Rotating before bounding: the Majorana–Hubbard model on a graph of six sites and seven bonds

The γᵢ are Hermitian, with γᵢγⱼ + γⱼγᵢ = 2δᵢⱼ, and act on 8 states, of both fermion parities. A string is a Hermitian product such as iγ₁γ₂, and squares to 1. Enclose the lowest eigenvalue E₀ of
  H = 2iγ₁γ₂ + 2iγ₁γ₃ + 2iγ₂γ₃ + 2iγ₃γ₄ + 2iγ₃γ₅ + 2iγ₄γ₆ + 2iγ₅γ₆ + 3γ₃γ₄γ₅γ₆

Bounds, including intermediate ones, are rounded outwards (lower ones down, upper ones up). Percentages come from the rounded numbers as printed.

A sum Σ aP of mutually anticommuting strings squares to Σ a², so it is at least −√(Σ a²). Splitting the terms into such groups,
  2iγ₁γ₃ + 2iγ₂γ₃ + 3γ₃γ₄γ₅γ₆ ≥ −√(4 + 4 + 9) = −√17
  2iγ₃γ₄ + 2iγ₃γ₅ ≥ −√(4 + 4) = −2√2
  2iγ₄γ₆ + 2iγ₅γ₆ ≥ −√(4 + 4) = −2√2
  2iγ₁γ₂ ≥ −2
and E₀ ≥ −2 − 4√2 − √17 ≥ −11.7800.

A unitary U = exp(iθG/2) keeps the spectrum but changes this bound, so G and θ can be chosen to improve it. A string P that anticommutes with G becomes U†PU = cP + i·sPG, where c = cos θ and s = sin θ. G = iγ₄γ₅ with c = 0.6, s = −0.8 sends
  2iγ₃γ₄ → (6i/5)γ₃γ₄ + (8i/5)γ₃γ₅, 2iγ₃γ₅ → (6i/5)γ₃γ₅ − (8i/5)γ₃γ₄, 2iγ₄γ₆ → (6i/5)γ₄γ₆ + (8i/5)γ₅γ₆, 2iγ₅γ₆ → (6i/5)γ₅γ₆ − (8i/5)γ₄γ₆
and gives H′ = 2iγ₁γ₂ + 2iγ₁γ₃ + 2iγ₂γ₃ − (2i/5)γ₃γ₄ + (14i/5)γ₃γ₅ − (2i/5)γ₄γ₆ + (14i/5)γ₅γ₆ + 3γ₃γ₄γ₅γ₆.
G = iγ₁γ₃ with c = 0.96, s = 0.28 sends
  2iγ₁γ₂ → (48i/25)γ₁γ₂ + (14i/25)γ₂γ₃, 2iγ₂γ₃ → (48i/25)γ₂γ₃ − (14i/25)γ₁γ₂, −(2i/5)γ₃γ₄ → −(48i/125)γ₃γ₄ − (14i/125)γ₁γ₄, (14i/5)γ₃γ₅ → (336i/125)γ₃γ₅ + (98i/125)γ₁γ₅, 3γ₃γ₄γ₅γ₆ → 2.88γ₃γ₄γ₅γ₆ + 0.84γ₁γ₄γ₅γ₆
and gives H″ = (34i/25)γ₁γ₂ + (62i/25)γ₂γ₃ + 2iγ₁γ₃ − (48i/125)γ₃γ₄ − (14i/125)γ₁γ₄ + (336i/125)γ₃γ₅ + (98i/125)γ₁γ₅ − (2i/5)γ₄γ₆ + (14i/5)γ₅γ₆ + 2.88γ₃γ₄γ₅γ₆ + 0.84γ₁γ₄γ₅γ₆.

Grouping again,
  (34i/25)γ₁γ₂ + 0.84γ₁γ₄γ₅γ₆ ≥ −1.599
  2iγ₁γ₃ + (62i/25)γ₂γ₃ + 2.88γ₃γ₄γ₅γ₆ ≥ −4.295
  −(14i/125)γ₁γ₄ − (48i/125)γ₃γ₄ − (2i/5)γ₄γ₆ ≥ −0.566
  (98i/125)γ₁γ₅ + (336i/125)γ₃γ₅ + (14i/5)γ₅γ₆ ≥ −3.96
so E₀ ≥ −10.42.

For an upper bound, use the original H and start from the state with iγ₁γ₂ = iγ₃γ₄ = iγ₅γ₆ = −1. Apply U in turn for
  G = iγ₁γ₃, c₁ = 24/25, s₁ = −7/25
  G = iγ₂γ₃, c₂ = 24/25, s₂ = 7/25
Only products of the fixed strings have nonzero means in the starting state, so ⟨iγ₁γ₂⟩ = ⟨iγ₃γ₄⟩ = ⟨γ₃γ₄γ₅γ₆⟩ = −c₁c₂ = −576/625, ⟨iγ₁γ₃⟩ = −c₁s₂ = −168/625, ⟨iγ₂γ₃⟩ = s₁ = −7/25, ⟨iγ₃γ₅⟩ = ⟨iγ₄γ₆⟩ = 0, ⟨iγ₅γ₆⟩ = −1. This gives ⟨H⟩ = 2·(−576/625) + 2·(−168/625) + 2·(−7/25) + 2·(−576/625) + 2·(−1) + 3·(−576/625) = −9.5488.

Hence −10.42 ≤ E₀ ≤ −9.5488, a gap of 9.1% of the trial energy's depth below the spectrum's mean (at 0). Numerically (uncertified) E₀ ≈ −9.5959, so the lower bound has 95% of the slack.